A ladder of bounds on the lowest ¹A₁, ³B₂ and ¹B₂ levels of He₃⁴⁺ beside a charge −1 (square, R = 1.25 bohr)

Two electrons move in the continuum around fixed point charges: He(1), He(2), He(3) and X go round a square of side R, where R = 1.25. In atomic units Ĥ = h₁ + h₂ + 1/r₁₂, with h = −∇²/2 − 2/r_He(1) − 2/r_He(2) − 2/r_He(3) + 1/r_X. Energies omit the Coulomb energy among the centres, −2·2/1.25 + 2·4/1.25 − 2/1.768 + 4/1.768 ≈ 4.331. The point group is C2v, with He(1) at (0, 0.88, −0.13), He(2) at (0, 0, 0.76), He(3) at (0, −0.88, −0.13) and X at (0, 0, −1.01). In each of the sectors ¹A₁ (totally symmetric), ³B₂ (transforming like y) and ¹B₂, the levels are E₀ ≤ E₁ ≤ …, with each multiplet counted once. Enclose E₀.

Bounds are rounded outwards (lower ones and ρ down, upper ones up). Percentage gaps come from the printed numbers.

The simplest bound drops the negative charge, which only repels the electrons, and unites the other centres. With the hydrogen-like g_A = −∇²/2 − 6/r_A, h ≥ (1/3)g_He(1) + (1/3)g_He(2) + (1/3)g_He(3), so dropping the electrons' own repulsion and filling each g's shells gives at least −36 for singlets (1s²) and −22.5 for triplets (1s 2s). The states of h below −0.96 are counted by the eigenvalues above 1 of its Birman–Schwinger kernel. Expanding that in 1540 Sturmians, with a bound on the rest, shows that eigenvalue number 15 is at most 0.961, so there are only 14: 7×a₁ + 3×b₂ + 3×b₁ + a₂. Gaussian orbitals |i⟩ approximate those, and 2×b₂ + 4×a₁ + a₂ + 2×b₁ more allow for correlation. Bounds on their residuals prove h ≥ Σ eᵢ|i⟩⟨i| − 0.96(1 − P), where P projects on all 23. These are the main ones used below, with their radius about the centre of |charge|, their mean inverse distance from each kind of centre (which shows where they sit) and their e:

orbital | √⟨r²⟩ | ⟨1/r_He(1)⟩ | ⟨1/r_He(2)⟩ | ⟨1/r_X⟩ | e
1a₁ | 0.961 | 1.04 | 1.76 | 0.67 | −4.898
1b₂ | 1.19 | 1.38 | 0.82 | 0.71 | −3.638
2a₁ | 1.23 | 1.10 | 1.38 | 0.71 | −3.158
3a₁ | 2.1 | 0.57 | 0.75 | 0.45 | −1.936
2b₂ | 2.2 | 0.63 | 0.65 | 0.45 | −1.625
3b₂ | 2.7 | 0.51 | 0.46 | 0.43 | −1.357

¹A₁ has 11·12/2 (a₁⊗a₁) + 5·6/2 (b₂⊗b₂) + 5·6/2 (b₁⊗b₁) + 2·3/2 (a₂⊗a₂) = 99 configurations. ³B₂ has 11·5 (a₁⊗b₂) + 5·2 (b₁⊗a₂) = 65 configurations. ¹B₂ has 11·5 (a₁⊗b₂) + 5·2 (b₁⊗a₂) = 65 configurations. Without repulsion a configuration has its bare energy, the sum of its e. A state with an electron outside P is only known to lie above −4.898 − 0.96 = −5.858, a ceiling on every bound from these orbitals. Bazley's projection restores part of the repulsion: by Cauchy–Schwarz, 1/r₁₂ is at least the operator that is (Q r₁₂ Q)⁻¹ on a set Q of configurations and 0 elsewhere, so that replacement lowers every level.

Alone in Q, a configuration is lifted by 1/⟨r₁₂⟩, which is less than its true ⟨1/r₁₂⟩, while the others stay at their bare energies. The lowest few are:

sector | configuration | bare | ⟨r₁₂⟩ | bare + 1/⟨r₁₂⟩ | ⟨1/r₁₂⟩
¹A₁ | (1a₁)² | −4.898 − 4.898 = −9.796 | 1.117 | −8.90 | 1.18
¹A₁ | 1a₁ 2a₁ | −4.898 − 3.158 = −8.056 | 1.196 | −7.22 | 1.20
¹A₁ | (1b₂)² | −3.638 − 3.638 = −7.276 | 1.504 | −6.61 | 0.982
¹A₁ | 1a₁ 3a₁ | −4.898 − 1.936 = −6.834 | 1.961 | −6.32 | 0.715
³B₂ | 1a₁ 1b₂ | −4.898 − 3.638 = −8.536 | 1.637 | −7.93 | 0.692
³B₂ | 1b₂ 2a₁ | −3.638 − 3.158 = −6.796 | 1.808 | −6.24 | 0.633
³B₂ | 1a₁ 2b₂ | −4.898 − 1.625 = −6.523 | 2.040 | −6.03 | 0.582
³B₂ | 1a₁ 3b₂ | −4.898 − 1.357 = −6.255 | 2.746 | −5.89 | 0.439
¹B₂ | 1a₁ 1b₂ | −4.898 − 3.638 = −8.536 | 1.183 | −7.69 | 1.11
¹B₂ | 1b₂ 2a₁ | −3.638 − 3.158 = −6.796 | 1.325 | −6.04 | 1.08
¹B₂ | 1a₁ 2b₂ | −4.898 − 1.625 = −6.523 | 2.008 | −6.02 | 0.643
¹B₂ | 1a₁ 3b₂ | −4.898 − 1.357 = −6.255 | 2.726 | −5.89 | 0.491

With Q made of all configurations of the lowest orbitals (16 s in all), each sector's first two levels are bounded as follows:

orbitals | size of Q in ¹A₁ | E₀ ≥ | E₁ ≥ | size of Q in ³B₂ | E₀ ≥ | E₁ ≥ | size of Q in ¹B₂ | E₀ ≥ | E₁ ≥
1 | 1 | −8.901 | −8.056 | 0 | −8.536 | −6.796 | 0 | −8.536 | −6.796
2 | 2 | −8.881 | −8.056 | 1 | −7.926 | −6.796 | 1 | −7.691 | −6.796
3 | 4 | −8.855 | −7.184 | 2 | −7.921 | −6.523 | 2 | −7.671 | −6.523
4 | 5 | −8.851 | −7.184 | 2 | −7.921 | −6.523 | 2 | −7.671 | −6.523
6 | 10 | −8.830 | −7.178 | 6 | −7.907 | −6.255 | 6 | −7.667 | −6.255
9 | 18 | −8.827 | −7.176 | 13 | −7.899 | −6.223 | 13 | −7.644 | −6.071
14 | 41 | −8.818 | −7.154 | 24 | −7.896 | −6.218 | 24 | −7.643 | −6.068
18 | 60 | −8.807 | −7.144 | 46 | −7.881 | −6.199 | 46 | −7.596 | −6.057
23 | 99 | −8.768 | −7.083 | 65 | −7.872 | −6.188 | 65 | −7.587 | −6.049

For a normalized ψ of K symmetrized correlated Gaussians, λ = ⟨Ĥ⟩ is an upper bound and r = (Ĥ − λ)ψ is the residual. If λ < ρ ≤ E₁, then (Ĥ − E₀)(Ĥ − ρ) ≥ 0, which gives Temple's E₀ ≥ λ − ‖r‖²/(ρ − λ). Even with half its kinetic energy, h is certified to stay above −7.4. So with T the electrons' kinetic energy and any s > 0, Ĥ + c ≥ (T + s)/2 for c = 14.8 + s/2. Dividing the product by Ĥ + c discounts the residual's short wavelengths, and gives the weighted bound E₀ ≥ λ − μ(ρ + c)/(ρ − λ) for a certified μ ≥ 2⟨r|(T + s)⁻¹|r⟩. Both norms are rounded up far enough to cover the rounding of λ.

¹A₁ has ρ = −7.083, s = 2 and c = 15.8:

K | λ | ‖r‖² | μ | Temple's bound | weighted bound | seconds
4 | −8.625 | 8.33 | 0.205 | −14.03 | −9.784 | 0.08
8 | −8.686 | 5.97 | 0.0838 | −12.42 | −9.142 | 0.2
16 | −8.711 | 3.70 | 0.0206 | −10.99 | −8.822 | 0.5
32 | −8.7181 | 2.02 | 0.00423 | −9.96 | −8.7407 | 1.1
64 | −8.71953 | 0.730 | 0.000546 | −9.166 | −8.72244 | 3.3
128 | −8.719705 | 0.287 | 5.97×10⁻⁵ | −8.896 | −8.720023 | 12
256 | −8.7197236 | 0.119 | 7.08×10⁻⁶ | −8.7925 | −8.7197614 | 51

In the last row ρ − λ = 1.6367236, so the weighted bound subtracts 7.08×10⁻⁶·8.717/1.6367236 ≤ 0.0000378.

³B₂ has ρ = −6.188, s = 5 and c = 17.3:

K | λ | ‖r‖² | μ | Temple's bound | weighted bound | seconds
4 | −7.757 | 8.27 | 0.165 | −13.03 | −8.926 | 0.1
8 | −7.829 | 4.98 | 0.0529 | −10.87 | −8.188 | 0.3
16 | −7.8530 | 3.40 | 0.0148 | −9.90 | −7.9518 | 0.7
32 | −7.8590 | 1.68 | 0.00253 | −8.87 | −7.8759 | 1.6
64 | −7.86007 | 0.786 | 0.000341 | −8.331 | −7.86234 | 4.3
128 | −7.860202 | 0.326 | 5.08×10⁻⁵ | −8.056 | −7.860540 | 16
256 | −7.8602199 | 0.125 | 6.64×10⁻⁶ | −7.9350 | −7.8602641 | 61

In the last row ρ − λ = 1.6722199, so the weighted bound subtracts 6.64×10⁻⁶·11.112/1.6722199 ≤ 0.0000442.

¹B₂ has ρ = −6.049, s = 5 and c = 17.3:

K | λ | ‖r‖² | μ | Temple's bound | weighted bound | seconds
4 | −7.423 | 9.17 | 0.187 | −14.10 | −8.955 | 0.1
8 | −7.495 | 6.12 | 0.0643 | −11.73 | −7.996 | 0.3
16 | −7.522 | 3.78 | 0.0188 | −10.09 | −7.666 | 0.6
32 | −7.5306 | 1.97 | 0.00380 | −8.87 | −7.5595 | 1.4
64 | −7.53215 | 0.902 | 0.000514 | −8.141 | −7.53605 | 4.8
128 | −7.532353 | 0.336 | 6.23×10⁻⁵ | −7.759 | −7.532826 | 15
256 | −7.5323742 | 0.146 | 9.37×10⁻⁶ | −7.6308 | −7.5324453 | 53

In the last row ρ − λ = 1.4833742, so the weighted bound subtracts 9.37×10⁻⁶·11.251/1.4833742 ≤ 0.0000711.

Here are the lower bounds together. In brackets is each one's gap to the best upper bound, relative to the ionization energy (the ion's ground energy, from a separate trial function, less this level's upper bound: −4.896 + 8.719 = 3.823 for ¹A₁, −4.896 + 7.860 = 2.964 for ³B₂, −4.896 + 7.532 = 2.636 for ¹B₂).

method | ¹A₁ | ³B₂ | ¹B₂
united positive centres | −36 (714%) | −22.5 (494%) | −36 (1080%)
bare | −9.796 (28%) | −8.536 (23%) | −8.536 (38%)
Bazley, one configuration | −8.901 (4.7%) | −7.926 (2.2%) | −7.691 (6.0%)
Bazley, 23 orbitals | −8.768 (1.3%) | −7.872 (0.40%) | −7.587 (2.1%)
Temple | −8.7925 (1.9%) | −7.9350 (2.5%) | −7.6308 (3.7%)
weighted | −8.7197614 (0.00099%) | −7.8602641 (0.0015%) | −7.5324453 (0.0027%)
E₀ ∈ | [−8.7197614, −8.7197236] | [−7.8602641, −7.8602199] | [−7.5324453, −7.5323742]

³B₂ − ¹A₁ is in [0.8594595, 0.8595415], and the first row whose bound on ³B₂ proves that order is "bare". ¹B₂ − ¹A₁ is in [1.1872783, 1.1873872], and the first row whose bound on ¹B₂ proves that order is "bare". The lowest triplet is ³B₂, as the same methods give ³A₁ ≥ −7.350, ³B₁ ≥ −6.539 and ³A₂ ≥ −5.861. The last trial functions have these means, which are not bounds (Σ runs over the electrons, and equivalent centres are averaged):

state | kinetic energy | r₁₂ | 1/r₁₂ | Σ1/r_He(1) | Σ1/r_He(2) | Σ1/r_X
¹A₁ | 3.790 | 1.30 | 0.975 | 2.140 | 3.147 | 1.370
³B₂ | 4.705 | 1.72 | 0.654 | 2.418 | 2.464 | 1.381
¹B₂ | 4.706 | 1.38 | 0.907 | 2.263 | 2.717 | 1.339